Borromean windows of AAAAAA and its parts, in barrier-ringed wells

Particles move in the three-dimensional continuum at zero total momentum, with H = Σkᵢpᵢ² + gΣxᵢⱼ v(rᵢⱼ), p = −i∇ and v(r) = −exp(−r²) + 0.05 exp(−(r/4)²). Here k = ħ²/2m is 1/2 for A, and x is 1 for AA. Like particles are bosons. For AAA, AAAA, AAAAA and AAAAAA, numbered as written, bound the critical g above which H has negative spectrum. Which can be bound while none of their parts is?

Bounds are rounded outwards (lower ones down, upper ones up), which can only narrow a proved window. The table's ratios come from the printed bounds, and are also rounded outwards.

Counting nodes at zero energy shows that p² + gv first binds at g₀ ∈ [3.8762, 3.8763]. So a pair binds at g₀(kᵢ + kⱼ)/x, which is in [3.876, 3.877] for AA.
If the kinetic energy T is at least Σaᵢⱼpᵢⱼ², with each pᵢⱼ conjugate to rᵢⱼ, then H ≥ 0 for g ≤ g₀ min(a/x). The naive shares (kᵢ + kⱼ)/(number of bodies − 1) drop each pair's overall motion, and Hall and Post's (kᵢ + kⱼ)(mᵢ + mⱼ)/Σm do not. Shares and their equations are exact rationals, used unrounded, and decimals of a/x are rounded down. In the other direction, a trial state has negative energy above g = ⟨T⟩/⟨−Σxv⟩.

AAA. For AA, the naive a/x = 1/2 gives 1.938, and Hall and Post's 2/3 gives 2.584.

AAAA. For AA, the naive a/x = 1/3 gives 1.292, and Hall and Post's 1/2 gives 1.938.

AAAAA. For AA, the naive a/x = 1/4 gives 0.969, and Hall and Post's 2/5 gives 1.550.

AAAAAA. For AA, the naive a/x = 1/5 gives 0.775, and Hall and Post's 1/3 gives 1.292.

Sums of correlated Gaussians (their number and time in brackets) give upper bounds. The last column is the critical g relative to the g at which one of the cluster's pairs first binds, so it is at most 1.
cluster | critical g ≥ | ≤, small basis | ≤, large basis | ratio
AAA | 2.584 | 2.843 (8, 0.2 s) | 2.842 (32, 2.8 s) | [0.666, 0.734]
AAAA | 1.938 | 2.195 (6, 1.1 s) | 2.195 (28, 15 s) | [0.499, 0.567]
AAAAA | 1.550 | 1.782 (5, 6.0 s) | 1.782 (12, 31 s) | [0.399, 0.460]
AAAAAA | 1.292 | 1.498 (4, 52 s) | 1.498 (7, 138 s) | [0.333, 0.387]
AAA is bound with no bound part for 2.842 < g ≤ 3.876. AAAA is bound with no bound part for 2.195 < g ≤ 2.584. AAAAA is bound with no bound part for 1.782 < g ≤ 1.938. AAAAAA is bound with no bound part for 1.498 < g ≤ 1.550.